C₃¹⁶⁺ as an unsymmetric line: a lower bound from the local energy of a Jastrow function, built term by term from a shortlist

Two electrons move around these fixed nuclei, with positions (x, y, z) in bohr:
  1: charge 6 at (0, 0, 0.037)
  2: charge 6 at (0, 0, 0.317)
  3: charge 6 at (0, 0, −0.355)
E is the ground-state energy. In atomic units, without the constant repulsion between the nuclei, H = −∇²/2 + V, where ∇ acts on the coordinates of both electrons, u is the distance between them, and V is 1/u plus the sum over electrons and nuclei of −(charge)/(distance). Write Δ for ∇².
A variational calculation with many Gaussians gives −107.140, a little above E (computed). The task is to prove a lower bound without a basis set.

Terms that are alike share a coefficient, and are written as sums:
  Σ is over all the nuclei
  Σ_A is over nucleus 1
  Σ_B is over nucleus 2
  Σ_C is over nucleus 3
  Σ_K is over the pair (1, 2), 0.28 apart
  Σ_L is over the pair (1, 3), 0.39 apart
  Σ_M is over the pair (2, 3), 0.67 apart
  Σ_T is over the triple (1, 2, 3)
Inside a sum, a, b and d are an electron's distances from the first, second and third nucleus. So |∇a| = 1 and Δa = 2/a, and c = ∇a·∇b is the cosine of the angle between the directions to the two nuclei. Also r² = x² + y² + z². A term for one electron stands for its sum over both.
Terms for both electrons depend on u and, inside a sum, on the electrons' distances a₁ and a₂ from the nucleus, on Hylleraas's coordinates s = a₁ + a₂ and t = a₁ − a₂, and on the scalar product h of their positions measured from it. In those terms p = a₁a₂, and c is instead h/p, the cosine of the angle between the electrons. Then
  |∇s|² = 2, |∇t|² = 2, |∇u|² = 2, |∇h|² = (s² + t²)/2, ∇s·∇t = 0, ∇s·∇u = s(1 − c)/u, ∇s·∇h = sc, ∇t·∇u = t(1 + c)/u, ∇t·∇h = −tc, ∇u·∇h = −u, Δs = 2s/p, Δt = −2t/p, Δu = 4/u, Δh = 0.
They may also use v = z/√(0.05 + r²), with a subscript for the electron.

The local energy of φ = exp(−S) is
  W = Hφ/φ = V + ΔS/2 − |∇S|²/2.
For any state ψ, integration by parts gives ⟨ψ|H − W|ψ⟩ = ∫|∇ψ − ψ∇φ/φ|²/2 ≥ 0, so E ≥ inf W (Barta's inequality). Here S must be finite inside the region. It may have cusps, but no kink across a surface, which would add a delta function to W. W is concave in the coefficients of S, so optimizing them is a convex problem with one constraint for each configuration, and only a few constraints are active. Adding a multiple of f to S changes W at the rate Δf/2 − ∇S·∇f. It can raise the best bound by at most its coefficient times the sum of these rates, weighted by the active constraints' Lagrange multipliers. Limits are for ε → 0⁺. Where W diverges, the constraint is that its leading coefficient is not negative, and the rates are those of that coefficient. The rates use the printed coefficients. Multipliers and optimized values are only computed. The multipliers add up to 1, apart from those where W diverges, and negligible ones are left out. “Proved” means that W ≥ the bound was verified for all configurations by interval arithmetic on boxes, with 1/r as a coordinate far away, and with each pole bounded through its coefficient. In six dimensions that is costly, so only the last S is proved. To keep it affordable, the optimization holds the coefficient of each pole at a nucleus above 0.072, and that of 1/u above 0.15. The proved bound is rounded down, and the gaps and the final percentage come from the printed energies.

Start with S = α Σ_A(a) + β Σ_B(a) + γ Σ_C(a), a product of orbitals on all the nuclei. W's poles at the nuclei must not be negative, so α ≥ 6, β ≥ 6 and γ ≥ 6. But far away all the ∇a are parallel, so |∇S|² tends to at least 648, and the best bound is only −324. S needs each cusp only near its own nucleus.

The first new term comes from a scan of logarithms and reciprocals of sums over the nuclei, with constants sized from the charges and the variational calculation. Every candidate in turn is added, with all the coefficients roughly optimized, and one is picked by how much of the gap to the computed E it closes, with a penalty for its length. The other candidates shown are sampled afterwards, favouring those that gain, but leaving out any that beat it or nearly tie.

Round 1. About 80 candidates are tried for a term δf, including these:
  f = ln(Σ_A(exp(−3a)) + 0.7 Σ_B(exp(−3a)) + Σ_C(exp(−3a))).
  f = ln(1.5 Σ_A(exp(−6a)) + Σ_B(exp(−6a)) + Σ_C(exp(−6a))).
  f = ln(Σ(1/(1 + a)⁴)), for which, with m for the sum, ∇m = Σ((−4/(1 + a)⁵)∇a), Δm = Σ(20/(1 + a)⁶ − 8/(a(1 + a)⁵)) and Δf = Δm/m − |∇m|²/m².
  f = ln(Σ_A(exp(−3a)) + 1.5 Σ_B(exp(−3a)) + Σ_C(exp(−3a))).
With all the coefficients optimized again:
  f | best δ | bound
  ln(Σ_A(exp(−3a)) + 0.7 Σ_B(exp(−3a)) + Σ_C(exp(−3a))) | −3.8 | −115
  ln(1.5 Σ_A(exp(−6a)) + Σ_B(exp(−6a)) + Σ_C(exp(−6a))) | −1.1 | −111
  ln(Σ(1/(1 + a)⁴)) | −2.6 | −119
  ln(Σ_A(exp(−3a)) + 1.5 Σ_B(exp(−3a)) + Σ_C(exp(−3a))) | −3.4 | −116
Keep ln(1.5 Σ_A(exp(−6a)) + Σ_B(exp(−6a)) + Σ_C(exp(−6a))), so that S = α Σ_A(a) + β Σ_B(a) + γ Σ_C(a) + δ ln(1.5 Σ_A(exp(−6a)) + Σ_B(exp(−6a)) + Σ_C(exp(−6a))).
Refined further, the optimum has δ ≈ −1.07, γ ≈ 0.738, β ≈ 1.29 and α ≈ 0.687, and before rounding gives inf W ≈ −111.1 (computed), which leaves a gap of 4.0 to the computed E.
At the optimum, the active constraints are:
  (1) electron 1 at (0.14, 0, −0.04), 0.16 from nucleus 1; electron 2 at (−0.14, 0, 0.21), 0.18 from nucleus 2; u ≈ 0.38: multiplier 0.56
  (2) electron 1 at (−0.16, 0, 0.17), 0.21 from nucleus 1; electron 2 at (0.16, 0, 0.17), 0.21 from nucleus 1; u ≈ 0.32: multiplier 0.22
  (3) electron 1 at (0, 0, 0.4), 0.083 from nucleus 2; electron 2 at (0.09, 0, −0.05), 0.13 from nucleus 1; u ≈ 0.46: multiplier 0.22
  (4) electron 1 at (ε, 0, 0.037), on nucleus 1; electron 2 at (0.2, 0, −1.6), 1.3 from nucleus 3; u ≈ 1.6: εW → α − 5.05δ − 6 (to three digits), multiplier 2.1

Later terms often gain nothing until others are there, so a larger search, which is not shown, first makes a shortlist. From about 230 simple terms, sized in the same way, it adds many to S, picking each to reduce the mean square of W's shortfall below a goal near the computed E. It then drops the least useful of them until eight are left, and repeats the adding and dropping twice more.
The later rounds go back to the S of round 1, and only decide in what order to add these terms, and when to stop. Each optimizes roughly with every unused one, then fully with the three that look best, and keeps the best of those. Their pairs are tried too, and the best pair is kept instead if it does clearly better and none of the three gains much alone. Only then are the pairs shown, without near-ties. A few other terms are drawn at random for comparison. They are never kept, and are left out if they nearly tie with the best of the three, or beat it.

Round 2. The shortlist has eight candidates for a term ηf, and these look best:
  f = Σ(h/(0.2 + s)²), Δf = Σ(−4hs/(p(0.2 + s)³) − 4sc/(0.2 + s)³ + 12h/(0.2 + s)⁴).
  f = ln(0.5 + u), Δf = 4/(u(0.5 + u)) − 2/(0.5 + u)².
  f = Σ_T(1/(a + b + d)).
Others, for comparison:
  f = (v₁ − v₂)²/(0.5 + u).
  f = Σ(u²/(0.3 + s)), Δf = Σ(12/(0.3 + s) − 4s(1 − c)/(0.3 + s)² − 2su²/(p(0.3 + s)²) + 4u²/(0.3 + s)³).
  f = Σ(t²/((0.5 + s)²(0.5 + u))).
With all the coefficients optimized again:
  f | rates at (1), (2), (3), (4) | weighted sum | best η | bound
  Σ(h/(0.2 + s)²) | 13, 12, 16, 0 | 13 | 0.058 | −110.5
  ln(0.5 + u) | −8.9, −9.5, −11, 0 | −9.5 | −0.15 | −110.1
  Σ_T(1/(a + b + d)) | 8.1, 12, 9.4, −2.2 | 4.6 | 0.12 | −110.8
  (v₁ − v₂)²/(0.5 + u) | −15, 14, −51, 0 | −17 | −0.014 | −111.0
  Σ(u²/(0.3 + s)) | −13, −10, −24, −0.72 | −16 | −0.047 | −110.6
  Σ(t²/((0.5 + s)²(0.5 + u))) | 3.9, 6.7, −2.7, −0.59 | 1.8 | no gain (meaning under about 1% of what is left to gain)
Keep ln(0.5 + u), so that S = α Σ_A(a) + β Σ_B(a) + γ Σ_C(a) + δ ln(1.5 Σ_A(exp(−6a)) + Σ_B(exp(−6a)) + Σ_C(exp(−6a))) + η ln(0.5 + u).
Refined further, the optimum has η ≈ −0.148, δ ≈ −1.05, γ ≈ 0.779, β ≈ 1.38 and α ≈ 0.767, and before rounding gives inf W ≈ −110.14 (computed), which leaves a gap of 3.0.
At the optimum, the active constraints are:
  (1) electron 1 at (0.134, 0, −0.052), 0.16 from nucleus 1; electron 2 at (0.139, 0, 0.235), 0.16 from nucleus 2; u ≈ 0.29: multiplier 0.788
  (2) electron 1 at (0.02, 0, 0.4), 0.085 from nucleus 2; electron 2 at (0.15, 0, 0.08), 0.16 from nucleus 1; u ≈ 0.35: multiplier 0.21
  (3) electron 1 at (0.02, 0, 0.4), 0.085 from nucleus 2; electron 2 at (0.14, 0, −0.01), 0.15 from nucleus 1; u ≈ 0.43: multiplier 0.002
  (4) electron 1 at (ε, 0, 0.037), on nucleus 1; electron 2 at (0.2, 0, −1.6), 1.3 from nucleus 3; u ≈ 1.6: εW → α − 5.05δ − 6 (to three digits), multiplier 2.2

Round 3. The shortlist has seven candidates for a term ζf, and these look best:
  f = Σ(t²/(0.2 + u)²), Δf = Σ(4/(0.2 + u)² − 4t²/(p(0.2 + u)²) − 8t²(2 + c)/(u(0.2 + u)³) + 12t²/(0.2 + u)⁴).
  f = Σ_T(1/(a + b + d)).
  f = Σ_M(ab/(a + b)), Δf = Σ_M(2a/(b(a + b)) + 2b/(a(a + b)) + 2c/(a + b) − 2a(2 + c)/(a + b)² − 2b(2 + c)/(a + b)² + 4ab(1 + c)/(a + b)³).
Others, for comparison:
  f = ln(Σ(1/(0.05 + a²))), for which, with m for the sum, ∇m = Σ((−2a/(0.05 + a²)²)∇a), Δm = Σ(8a²/(0.05 + a²)³ − 6/(0.05 + a²)²) and Δf = Δm/m − |∇m|²/m².
  f = Σ_B(ln(0.2 + s)), Δf = Σ_B(2s/(p(0.2 + s)) − 2/(0.2 + s)²).
  f = (v₁ − v₂)²/(0.5 + u).
With all the coefficients optimized again:
  f | rates at (1), (2), (3), (4) | weighted sum | best ζ | bound
  Σ(t²/(0.2 + u)²) | −15, −2.8, −3.2, −0.96 | −15 | −0.021 | −109.9
  Σ_T(1/(a + b + d)) | 7.7, 18, 17, −2.2 | 5.0 | 0.10 | −109.8
  Σ_M(ab/(a + b)) | −0.74, 0.26, 0.23, 0 | −0.53 | −0.66 | −109.9
  ln(Σ(1/(0.05 + a²))) | 2.9, −4.6, −5.5, 0 | 1.3 | no gain
  Σ_B(ln(0.2 + s)) | −2.7, 2.1, −1.0, 0 | −1.7 | −0.067 | −110.0
  (v₁ − v₂)²/(0.5 + u) | −39, 2.8, −21, 0 | −30 | −0.0097 | −109.9
Keep Σ_T(1/(a + b + d)), so that S = α Σ_A(a) + β Σ_B(a) + γ Σ_C(a) + δ ln(1.5 Σ_A(exp(−6a)) + Σ_B(exp(−6a)) + Σ_C(exp(−6a))) + η ln(0.5 + u) + ζ Σ_T(1/(a + b + d)).
Refined further, the optimum has ζ ≈ 0.102, η ≈ −0.18, δ ≈ −1.08, γ ≈ 0.83, β ≈ 1.38 and α ≈ 0.868, and before rounding gives inf W ≈ −109.75 (computed), which leaves a gap of 2.6.
At the optimum, the active constraints are:
  (1) electron 1 at (0.107, 0.001, −0.074), 0.15 from nucleus 1; electron 2 at (0.12, 0, 0.212), 0.16 from nucleus 2; u ≈ 0.29: multiplier 0.35
  (2) electron 1 at (0.051, 0, 0.445), 0.14 from nucleus 2; electron 2 at (0.096, 0, 0.143), 0.14 from nucleus 1; u ≈ 0.31: multiplier 0.35
  (3) electron 1 at (0.12, 0, 0.21), 0.16 from nucleus 2; electron 2 at (0.12, 0, −0.07), 0.16 from nucleus 1; u ≈ 0.28: multiplier 0.19
  (4) electron 1 at (0, 0, −0.04), 0.077 from nucleus 1; electron 2 at (0, 0, −0.51), 0.16 from nucleus 3; u ≈ 0.47: multiplier 0.11
  (5) electron 1 at (ε, 0, 0.037), on nucleus 1; electron 2 at (0.2, 0, −1.6), 1.3 from nucleus 3; u ≈ 1.6: εW → α − 5.05δ − 2.21ζ − 6 (to three digits), multiplier 1

Round 4. The shortlist has six candidates for a term κf, and these look best:
  f = Σ(t²/(0.2 + u)²).
  f = ln(Σ(exp(−12a))), for which, with m for the sum, ∇m = Σ((−12 exp(−12a))∇a), Δm = Σ((144 − 24/a) exp(−12a)) and Δf = Δm/m − |∇m|²/m².
  f = ln(Σ_A(exp(−8a)) + 0.7 Σ_B(exp(−8a)) + Σ_C(exp(−8a))).
Others, for comparison:
  f = Σ_L(ab/(a + b)), Δf = Σ_L(2a/(b(a + b)) + 2b/(a(a + b)) + 2c/(a + b) − 2a(2 + c)/(a + b)² − 2b(2 + c)/(a + b)² + 4ab(1 + c)/(a + b)³).
  f = Σ_M(1/(0.1 + ab)), Δf = Σ_M(−2a/(b(0.1 + ab)²) − 2b/(a(0.1 + ab)²) − 2c/(0.1 + ab)² + 2a²/(0.1 + ab)³ + 2b²/(0.1 + ab)³ + 4abc/(0.1 + ab)³).
  f = ln(Σ_A(exp(−8a)) + Σ_B(exp(−8a)) + 0.5 Σ_C(exp(−8a))).
With all the coefficients optimized again:
  f | rates at (1), (2), (3), (4), (5) | weighted sum | best κ | bound
  Σ(t²/(0.2 + u)²) | −21, −22, −20, −32, −0.96 | −23 | −0.018 | −109.40
  ln(Σ(exp(−12a))) | 26, 33, 31, −30, −11 | 12 | 0.023 | −109.64
  ln(Σ_A(exp(−8a)) + 0.7 Σ_B(exp(−8a)) + Σ_C(exp(−8a))) | 11, 17, 14, −14, −7.2 | 3.7 | 0.28 | −109.29
  Σ_L(ab/(a + b)) | −0.92, −3.1, −1.0, −0.36, 1.0 | −0.64 | −0.15 | −109.70
  Σ_M(1/(0.1 + ab)) | 4.8, 110, 10, 100, 0 | 53 | 0.0038 | −109.59
  ln(Σ_A(exp(−8a)) + Σ_B(exp(−8a)) + 0.5 Σ_C(exp(−8a))) | 6.87, 15.4, 10.1, −14.5, −7.09 | 1.0 | no gain
Keep ln(Σ_A(exp(−8a)) + 0.7 Σ_B(exp(−8a)) + Σ_C(exp(−8a))), so that S = α Σ_A(a) + β Σ_B(a) + γ Σ_C(a) + δ ln(1.5 Σ_A(exp(−6a)) + Σ_B(exp(−6a)) + Σ_C(exp(−6a))) + η ln(0.5 + u) + ζ Σ_T(1/(a + b + d)) + κ ln(Σ_A(exp(−8a)) + 0.7 Σ_B(exp(−8a)) + Σ_C(exp(−8a))).
Refined further, the optimum has κ ≈ 0.283, ζ ≈ 0.169, η ≈ −0.147, δ ≈ −1.54, γ ≈ 0.687, β ≈ 1.18 and α ≈ 0.767, and before rounding gives inf W ≈ −109.29 (computed), which leaves a gap of 2.2.
At the optimum, the active constraints are:
  (1) electron 1 at (0.112, 0, 0.071), 0.12 from nucleus 1; electron 2 at (0.148, 0, 0.382), 0.16 from nucleus 2; u ≈ 0.31: multiplier 0.58
  (2) electron 1 at (0.05, 0, 0.24), 0.092 from nucleus 2; electron 2 at (0.04, 0, −0.06), 0.10 from nucleus 1; u ≈ 0.30: multiplier 0.21
  (3) electron 1 at (0.08, 0, −0.04), 0.11 from nucleus 1; electron 2 at (0.12, 0, 0.28), 0.13 from nucleus 2; u ≈ 0.32: multiplier 0.13
  (4) electron 1 at (0, 0, −0.04), 0.077 from nucleus 1; electron 2 at (0, 0, −0.58), 0.23 from nucleus 3; u ≈ 0.54: multiplier 0.08

Round 5. The shortlist has five candidates for a term νf, and these look best:
  f = Σ(t²/(0.2 + u)²).
  f = Σ_M(ab/(a + b)).
  f = ln(Σ(exp(−12a))).
Others, for comparison:
  f = Σ(t²/((0.2 + s)(0.2 + u))).
  f = z/√(0.01 + r²), Δf = 3r²z/((0.01 + r²)²√(0.01 + r²)) − 5z/((0.01 + r²)√(0.01 + r²)).
With all the coefficients optimized again:
  f | rates at (1), (2), (3), (4) | weighted sum | best ν | bound
  Σ(t²/(0.2 + u)²) | −19, −42, −20, −33 | −25 | −0.031 | −108.73
  Σ_M(ab/(a + b)) | −2.7, 6.0, 0.46, −3.3 | −0.51 | −0.49 | −109.03
  ln(Σ(exp(−12a))) | 20, −83, −25, −4.9 | −9.5 | −0.040 | −109.03
  Σ(t²/((0.2 + s)(0.2 + u))) | −1.2, −21, −6.0, −16 | −7.2 | −0.056 | −109.00
  z/√(0.01 + r²) | −18, 79, 47, 130 | 23 | 0.021 | −109.09
Keep Σ(t²/(0.2 + u)²), so that S = α Σ_A(a) + β Σ_B(a) + γ Σ_C(a) + δ ln(1.5 Σ_A(exp(−6a)) + Σ_B(exp(−6a)) + Σ_C(exp(−6a))) + η ln(0.5 + u) + ζ Σ_T(1/(a + b + d)) + κ ln(Σ_A(exp(−8a)) + 0.7 Σ_B(exp(−8a)) + Σ_C(exp(−8a))) + ν Σ(t²/(0.2 + u)²).
Refined further, the optimum has ν ≈ −0.0309, κ ≈ 0.365, ζ ≈ 0.211, η ≈ −0.168, δ ≈ −1.67, γ ≈ 0.682, β ≈ 1.16 and α ≈ 0.743, and before rounding gives inf W ≈ −108.73 (computed), which leaves a gap of 1.6.
At the optimum, the active constraints are:
  (1) electron 1 at (0.068, 0.121, 0.321), 0.14 from nucleus 2; electron 2 at (0.142, 0, 0.045), 0.14 from nucleus 1; u ≈ 0.31: multiplier 0.55
  (2) electron 1 at (−0.044, 0, 0.241), 0.088 from nucleus 2; electron 2 at (0.093, 0, 0.104), 0.11 from nucleus 1; u ≈ 0.19: multiplier 0.17
  (3) electron 1 at (0, 0, −0.036), 0.073 from nucleus 1; electron 2 at (0, 0, −0.599), 0.24 from nucleus 3; u ≈ 0.56: multiplier 0.12
  (4) electron 1 at (0, 0, −0.05), 0.087 from nucleus 1; electron 2 at (0, 0, 0.48), 0.16 from nucleus 2; u ≈ 0.53: multiplier 0.1
  (5) electron 1 at (−0.05, 0, −0.04), 0.092 from nucleus 1; electron 2 at (0.05, 0, −0.04), 0.092 from nucleus 1; u ≈ 0.10: multiplier 0.05
  (6) electron 1 at (0.14, 0, 0.35), 0.14 from nucleus 2; electron 2 at (0.29, 0, 0.06), 0.29 from nucleus 1; u ≈ 0.33: multiplier 0.01

Round 6. The shortlist has four candidates for a term τf, and these look best:
  f = Σ_M(ab/(a + b)).
  f = ln(Σ(exp(−12a))).
  f = Σ_K((a − b)³), Δf = Σ_K(−6a²/b + 30a + 6b²/a − 30b − 12ac + 12bc).
Others, for comparison:
  f = Σ_B(ln(0.05 + a)), Δf = Σ_B(2/(a(0.05 + a)) − 1/(0.05 + a)²).
  f = Σ_L(ln(0.1 + (a − b)²)), Δf = Σ_L(4(a − b)/(a(0.1 + (a − b)²)) − 4(a − b)/(b(0.1 + (a − b)²)) + 4(1 − c)/(0.1 + (a − b)²) + 8(a − b)²(c − 1)/(0.1 + (a − b)²)²).
With all the coefficients optimized again:
  f | rates at (1), (2), (3), (4), (5), (6) | weighted sum | best τ | bound
  Σ_M(ab/(a + b)) | −1.9, 6.3, −3.6, −2.2, 0.24, −3.5 | −0.65 | −0.45 | −108.60
  ln(Σ(exp(−12a))) | 19, −77, −8.5, −11, −83, 77 | −8.1 | −0.035 | −108.47
  Σ_K((a − b)³) | −0.28, 0.15, 2.7, 1.2, 3.0, −0.12 | 0.46 | 0.24 | −108.68
  Σ_B(ln(0.05 + a)) | −17, 51, −21, −36, −20, −28 | −8.1 | −0.0054 | −108.71
  Σ_L(ln(0.1 + (a − b)²)) | 0.635, −21.2, 5.28, 16.8, 32.5, 6.38 | 0.75 | no gain
Keep ln(Σ(exp(−12a))), so that S = α Σ_A(a) + β Σ_B(a) + γ Σ_C(a) + δ ln(1.5 Σ_A(exp(−6a)) + Σ_B(exp(−6a)) + Σ_C(exp(−6a))) + η ln(0.5 + u) + ζ Σ_T(1/(a + b + d)) + κ ln(Σ_A(exp(−8a)) + 0.7 Σ_B(exp(−8a)) + Σ_C(exp(−8a))) + ν Σ(t²/(0.2 + u)²) + τ ln(Σ(exp(−12a))).
Refined further, the optimum has τ ≈ −0.0347, ν ≈ −0.0289, κ ≈ 0.561, ζ ≈ 0.214, η ≈ −0.164, δ ≈ −1.89, γ ≈ 0.619, β ≈ 1.1 and α ≈ 0.681, and before rounding gives inf W ≈ −108.48 (computed), which leaves a gap of 1.3.
At the optimum, the active constraints are:
  (1) electron 1 at (0.06, 0.11, 0.05), 0.13 from nucleus 1; electron 2 at (0.13, 0, 0.35), 0.13 from nucleus 2; u ≈ 0.33: multiplier 0.53
  (2) electron 1 at (0.07, 0, 0.15), 0.13 from nucleus 1; electron 2 at (−0.07, 0, 0.15), 0.13 from nucleus 1; u ≈ 0.14: multiplier 0.15
  (3) electron 1 at (0.13, 0, 0.34), 0.13 from nucleus 2; electron 2 at (0, 0, −0.18), 0.18 from nucleus 3; u ≈ 0.54: multiplier 0.14
  (4) electron 1 at (0, 0, −0.034), 0.071 from nucleus 1; electron 2 at (0, 0, −0.587), 0.23 from nucleus 3; u ≈ 0.55: multiplier 0.13
  (5) electron 1 at (0.026, 0, −0.035), 0.077 from nucleus 1; electron 2 at (−0.105, 0, −0.192), 0.19 from nucleus 3; u ≈ 0.20: multiplier 0.05

Round 7. The shortlist has three candidates for a term ξf:
  f = Σ_K((a − b)³).
  f = Σ(h/(0.2 + s)²).
  f = Σ_M(ab/(a + b)).
Others, for comparison:
  f = Σ(t²/(0.2 + s)), Δf = Σ(4/(0.2 + s) − 4t²/(p(0.2 + s)) − 2st²/(p(0.2 + s)²) + 4t²/(0.2 + s)³).
  f = Σ(u²/(0.3 + s)²), Δf = Σ(12/(0.3 + s)² − 8s(1 − c)/(0.3 + s)³ − 4su²/(p(0.3 + s)³) + 12u²/(0.3 + s)⁴).
With all the coefficients optimized again:
  f | rates at (1), (2), (3), (4), (5) | weighted sum | best ξ | bound
  Σ_K((a − b)³) | −0.57, −0.94, 0.71, 2.8, 2.5 | 0.15 | no gain
  Σ(h/(0.2 + s)²) | −1.9, −4.2, 6.4, −4.3, −11 | −1.9 | −0.029 | −108.42
  Σ_M(ab/(a + b)) | −1.9, 3.6, 2.4, −3.5, 1.7 | −0.50 | −0.32 | −108.34
  Σ(t²/(0.2 + s)) | 3.5, 9.5, −7.7, −9.7, 5.9 | 1.2 | no gain
  Σ(u²/(0.3 + s)²) | 3.4, 17, −14, 4.3, 23 | 4.1 | 0.016 | −108.42
Keep Σ_M(ab/(a + b)), so that S = α Σ_A(a) + β Σ_B(a) + γ Σ_C(a) + δ ln(1.5 Σ_A(exp(−6a)) + Σ_B(exp(−6a)) + Σ_C(exp(−6a))) + η ln(0.5 + u) + ζ Σ_T(1/(a + b + d)) + κ ln(Σ_A(exp(−8a)) + 0.7 Σ_B(exp(−8a)) + Σ_C(exp(−8a))) + ν Σ(t²/(0.2 + u)²) + τ ln(Σ(exp(−12a))) + ξ Σ_M(ab/(a + b)).
Refined further, the optimum has ξ ≈ −0.312, τ ≈ −0.031, ν ≈ −0.0271, κ ≈ 0.526, ζ ≈ 0.179, η ≈ −0.162, δ ≈ −1.86, γ ≈ 0.74, β ≈ 1.27 and α ≈ 0.455, and before rounding gives inf W ≈ −108.34 (computed), which leaves a gap of 1.2.
At the optimum, the active constraints with the largest multipliers, apart from those where W diverges, are:
  (1) electron 1 at (0.14, 0, 0.34), 0.14 from nucleus 2; electron 2 at (0.28, 0, 0.03), 0.28 from nucleus 1; u ≈ 0.34: multiplier 0.3
  (2) electron 1 at (0.13, 0, 0.3), 0.13 from nucleus 2; electron 2 at (0, 0, −0.17), 0.19 from nucleus 3; u ≈ 0.49: multiplier 0.28
  (3) electron 1 at (0.06, 0.12, 0.06), 0.14 from nucleus 1; electron 2 at (0.14, 0, 0.32), 0.14 from nucleus 2; u ≈ 0.30: multiplier 0.21
  (4) electron 1 at (−0.07, 0, 0.15), 0.13 from nucleus 1; electron 2 at (0.07, 0, 0.15), 0.13 from nucleus 1; u ≈ 0.14: multiplier 0.07

Round 8. The shortlist has two candidates for a term θf:
  f = Σ_K((a − b)³).
  f = Σ(h/(0.2 + s)²).
Another, for comparison:
  f = Σ_L(1/(a + b)), Δf = Σ_L(−2/(a(a + b)²) − 2/(b(a + b)²) + 4(1 + c)/(a + b)³).
With all the coefficients optimized again:
  f | best θ | bound
  Σ_K((a − b)³) | 0.30 | −108.19
  Σ(h/(0.2 + s)²) | −0.038 | −108.24
  Σ_L(1/(a + b)) | −0.0095 | −108.25
Keep Σ_K((a − b)³), so that S = α Σ_A(a) + β Σ_B(a) + γ Σ_C(a) + δ ln(1.5 Σ_A(exp(−6a)) + Σ_B(exp(−6a)) + Σ_C(exp(−6a))) + η ln(0.5 + u) + ζ Σ_T(1/(a + b + d)) + κ ln(Σ_A(exp(−8a)) + 0.7 Σ_B(exp(−8a)) + Σ_C(exp(−8a))) + ν Σ(t²/(0.2 + u)²) + τ ln(Σ(exp(−12a))) + ξ Σ_M(ab/(a + b)) + θ Σ_K((a − b)³).
Refined further, the optimum has θ ≈ 0.308, ξ ≈ −0.735, τ ≈ −0.0221, ν ≈ −0.0244, κ ≈ 0.483, ζ ≈ 0.138, η ≈ −0.155, δ ≈ −1.86, γ ≈ 0.853, β ≈ 1.51 and α ≈ 0.119, and before rounding gives inf W ≈ −108.19 (computed), which leaves a gap of 1.1.
At the optimum, the active constraints with the largest multipliers, apart from those where W diverges, are:
  (1) electron 1 at (0.04, 0.1, 0.06), 0.11 from nucleus 1; electron 2 at (0.19, 0, 0.32), 0.19 from nucleus 2; u ≈ 0.32: multiplier 0.41
  (2) electron 1 at (0.17, 0, 0.32), 0.17 from nucleus 2; electron 2 at (0.31, 0, −0.05), 0.32 from nucleus 1; u ≈ 0.40: multiplier 0.19
  (3) electron 1 at (−0.01, 0, −0.04), 0.078 from nucleus 1; electron 2 at (0.18, 0, −0.19), 0.24 from nucleus 3; u ≈ 0.24: multiplier 0.16
  (4) electron 1 at (0.1, 0, 0.18), 0.17 from nuclei 1 and 2; electron 2 at (−0.01, 0, −0.18), 0.18 from nucleus 3; u ≈ 0.38: multiplier 0.1

Round 9. The shortlist has one candidate for a term ωf:
  f = Σ(h/(0.2 + s)²).
Others, for comparison:
  f = √(0.01 + r²), Δf = 3/√(0.01 + r²) − r²/((0.01 + r²)√(0.01 + r²)).
  f = Σ_A(t²/(0.3 + s)²), Δf = Σ_A(4/(0.3 + s)² − 4t²/(p(0.3 + s)²) − 4st²/(p(0.3 + s)³) + 12t²/(0.3 + s)⁴).
  f = Σ(u²/(0.2 + s + u)²), Δf = Σ(12/(0.2 + s + u)² − 8s(1 − c)/(0.2 + s + u)³ − 24u/(0.2 + s + u)³ − 4su²/(p(0.2 + s + u)³) + 12su(1 − c)/(0.2 + s + u)⁴ + 24u²/(0.2 + s + u)⁴).
With all the coefficients optimized again:
  f | best ω | bound
  Σ(h/(0.2 + s)²) | −0.041 | −108.06
  √(0.01 + r²) | no gain
  Σ_A(t²/(0.3 + s)²) | no gain
  Σ(u²/(0.2 + s + u)²) | 0.063 | −108.09
Keep Σ(h/(0.2 + s)²), so that S = α Σ_A(a) + β Σ_B(a) + γ Σ_C(a) + δ ln(1.5 Σ_A(exp(−6a)) + Σ_B(exp(−6a)) + Σ_C(exp(−6a))) + η ln(0.5 + u) + ζ Σ_T(1/(a + b + d)) + κ ln(Σ_A(exp(−8a)) + 0.7 Σ_B(exp(−8a)) + Σ_C(exp(−8a))) + ν Σ(t²/(0.2 + u)²) + τ ln(Σ(exp(−12a))) + ξ Σ_M(ab/(a + b)) + θ Σ_K((a − b)³) + ω Σ(h/(0.2 + s)²).
Refined further, the optimum has ω ≈ −0.0404, θ ≈ 0.364, ξ ≈ −0.83, τ ≈ −0.0198, ν ≈ −0.0193, κ ≈ 0.446, ζ ≈ 0.113, η ≈ −0.209, δ ≈ −1.81, γ ≈ 0.904, β ≈ 1.6 and α ≈ 0.064, and before rounding gives inf W ≈ −108.06 (computed), which leaves a gap of 0.92.

With the coefficients rounded one at a time, optimizing the rest again, and with room left for the interval arithmetic,
  S = −0.02 Σ_A(a) + 1.624 Σ_B(a) + 0.92 Σ_C(a) − 1.855 ln(1.5 Σ_A(exp(−6a)) + Σ_B(exp(−6a)) + Σ_C(exp(−6a))) − 0.208 ln(0.5 + u) + 0.11 Σ_T(1/(a + b + d)) + 0.47 ln(Σ_A(exp(−8a)) + 0.7 Σ_B(exp(−8a)) + Σ_C(exp(−8a))) − 0.0196 Σ(t²/(0.2 + u)²) − 0.02 ln(Σ(exp(−12a))) − 0.9 Σ_M(ab/(a + b)) + 0.4 Σ_K((a − b)³) − 0.04 Σ(h/(0.2 + s)²)
is proved to give E ≥ −108.14. Without the electrons' repulsion the energy would be −111.17 (computed), so the bound recovers about 75% of what the repulsion adds.